Three-spin clusters in a Heisenberg magnet on a graph of six sites and seven bonds

Site i has spin sᵢ and spin vector Sᵢ (ħ = 1). Enclose the lowest eigenvalue E₀ of
  (a) H = 4S₁·S₂ + 4S₁·S₃ + 4S₂·S₃ + 2S₃·S₄ + 3S₄·S₅ + 3S₄·S₆ + 4S₅·S₆, with all spins 1/2
  (b) H = 2S₁·S₂ + S₁·S₃ + S₂·S₃ + 2S₃·S₄ + S₄·S₅ + S₄·S₆ + 2S₅·S₆, with all spins 1/2
  (c) H = 5S₁·S₂ + 5S₁·S₃ + 6S₂·S₃ + 5S₃·S₄ + 5S₄·S₅ + 2S₄·S₆ + 2S₅·S₆, with all spins 1/2
  (d) H = 3S₁·S₂ + 2S₁·S₃ + 2S₂·S₃ + 4S₃·S₄ + 2S₄·S₅ + 2S₄·S₆ + 3S₅·S₆, with all spins 1/2

Bounds are rounded outwards (lower ones down, upper ones up). Percentages come from the rounded numbers as printed.

(a) Giving each term its own lowest eigenvalue, E₀ ≥ −18. On the doublets of three spins ½, the swaps 2Sᵢ·Sⱼ + ½ act as reflections in mirrors 60° apart. So a cluster with couplings u, v, w has the levels −(u + v + w)/4 ± R/2, with R² = u² + v² + w² − uv − uw − vw, and a quartet at (u + v + w)/4. Split H into these parts:
  2S₃·S₄ ≥ −3/2
  S₅·S₆ ≥ −3/4
  4S₁·S₂ + 4S₁·S₃ + 4S₂·S₃ has R² = 16 + 16 + 16 − 16 − 16 − 16 = 0, minimum −3
  3S₄·S₅ + 3S₄·S₆ + 3S₅·S₆ has R² = 9 + 9 + 9 − 9 − 9 − 9 = 0, minimum −9/4
The shared terms add up: 1 + 3 = 4 for S₅·S₆. So E₀ ≥ −15/2 = −7.5.

For an upper bound, take the state with
  the singlets S₁·S₂ = S₃·S₄ = S₅·S₆ = −3/4
A bond between separate factors of the state gives ⟨Sᵢᶻ⟩⟨Sⱼᶻ⟩. This gives ⟨H⟩ = 4·(−3/4) + 2·(−3/4) + 4·(−3/4) = −15/2 = −7.5. The bounds meet, so E₀ = −15/2 = −7.5.

(b) Term by term, E₀ ≥ −15/2. Split H into these parts:
  S₁·S₂ ≥ −3/4
  2S₃·S₄ ≥ −3/2
  S₅·S₆ ≥ −3/4
  S₁·S₂ + S₁·S₃ + S₂·S₃ has R² = 1 + 1 + 1 − 1 − 1 − 1 = 0, minimum −3/4
  S₄·S₅ + S₄·S₆ + S₅·S₆ has R² = 0, minimum −3/4
Here 1 + 1 = 2 for S₁·S₂, S₅·S₆. So E₀ ≥ −9/2 = −4.5.

For an upper bound, take the state with
  the singlets S₁·S₂ = S₃·S₄ = S₅·S₆ = −3/4
This gives ⟨H⟩ = 2·(−3/4) + 2·(−3/4) + 2·(−3/4) = −9/2 = −4.5. The bounds meet, so E₀ = −9/2 = −4.5.

(c) Term by term, E₀ ≥ −45/2. Split H into these parts:
  5S₁·S₂ + 5S₁·S₃ + 5S₂·S₃ has R² = 25 + 25 + 25 − 25 − 25 − 25 = 0, minimum −15/4
  S₂·S₃ + S₃·S₄ has R² = 1 + 1 − 1 = 1, minimum −1
  4S₃·S₄ + 3S₄·S₅ has R² = 16 + 9 − 12 = 13, minimum −7/4 − √13/2
  2S₄·S₅ + 2S₄·S₆ + 2S₅·S₆ has R² = 4 + 4 + 4 − 4 − 4 − 4 = 0, minimum −3/2
Here 5 + 1 = 6 for S₂·S₃; 1 + 4 = 5 for S₃·S₄; 3 + 2 = 5 for S₄·S₅. So E₀ ≥ −8 − √13/2 ≥ −9.8028.

For an upper bound, take 2a − b, where a = (1,2)(3,4)(5,6), b = (1,2)(3,6)(4,5) are products of singlets (↑↓ − ↓↑)/√2. Between two of them, Sᵢ·Sⱼ is −3/4 or 3/4 times the overlap if their bonds link i to j in an odd or even number of steps, and otherwise 0. So
  ⟨a|H|a⟩ = (3/4)(−5 − 5 − 2) = −9
  ⟨a|b⟩ = −1/2, ⟨a|H|b⟩ = (−3/8)(−5 − 5 − 5 + 2 − 2) = 45/8
  ⟨b|H|b⟩ = (3/4)(−5 − 5) = −15/2
and ⟨H⟩ = [4·(−9) − 4·(45/8) − 15/2]/[4 − 4·(−1/2) + 1] = −66/7 ≤ −9.4285.

Hence −9.8028 ≤ E₀ ≤ −9.4285, a gap of 4.0% of the trial energy's depth below the spectrum's mean (at 0). Numerically (uncertified) E₀ ≈ −9.5173, so the lower bound has 76% of the slack.

(d) Term by term, E₀ ≥ −27/2. Split H into these parts:
  S₁·S₂ ≥ −3/4
  4S₃·S₄ ≥ −3
  S₅·S₆ ≥ −3/4
  2S₁·S₂ + 2S₁·S₃ + 2S₂·S₃ has R² = 0, minimum −3/2
  2S₄·S₅ + 2S₄·S₆ + 2S₅·S₆ has R² = 0, minimum −3/2
Here 1 + 2 = 3 for S₁·S₂, S₅·S₆. So E₀ ≥ −15/2 = −7.5.

For an upper bound, take the state with
  the singlets S₁·S₂ = S₃·S₄ = S₅·S₆ = −3/4
This gives ⟨H⟩ = 3·(−3/4) + 4·(−3/4) + 3·(−3/4) = −15/2 = −7.5. The bounds meet, so E₀ = −15/2 = −7.5.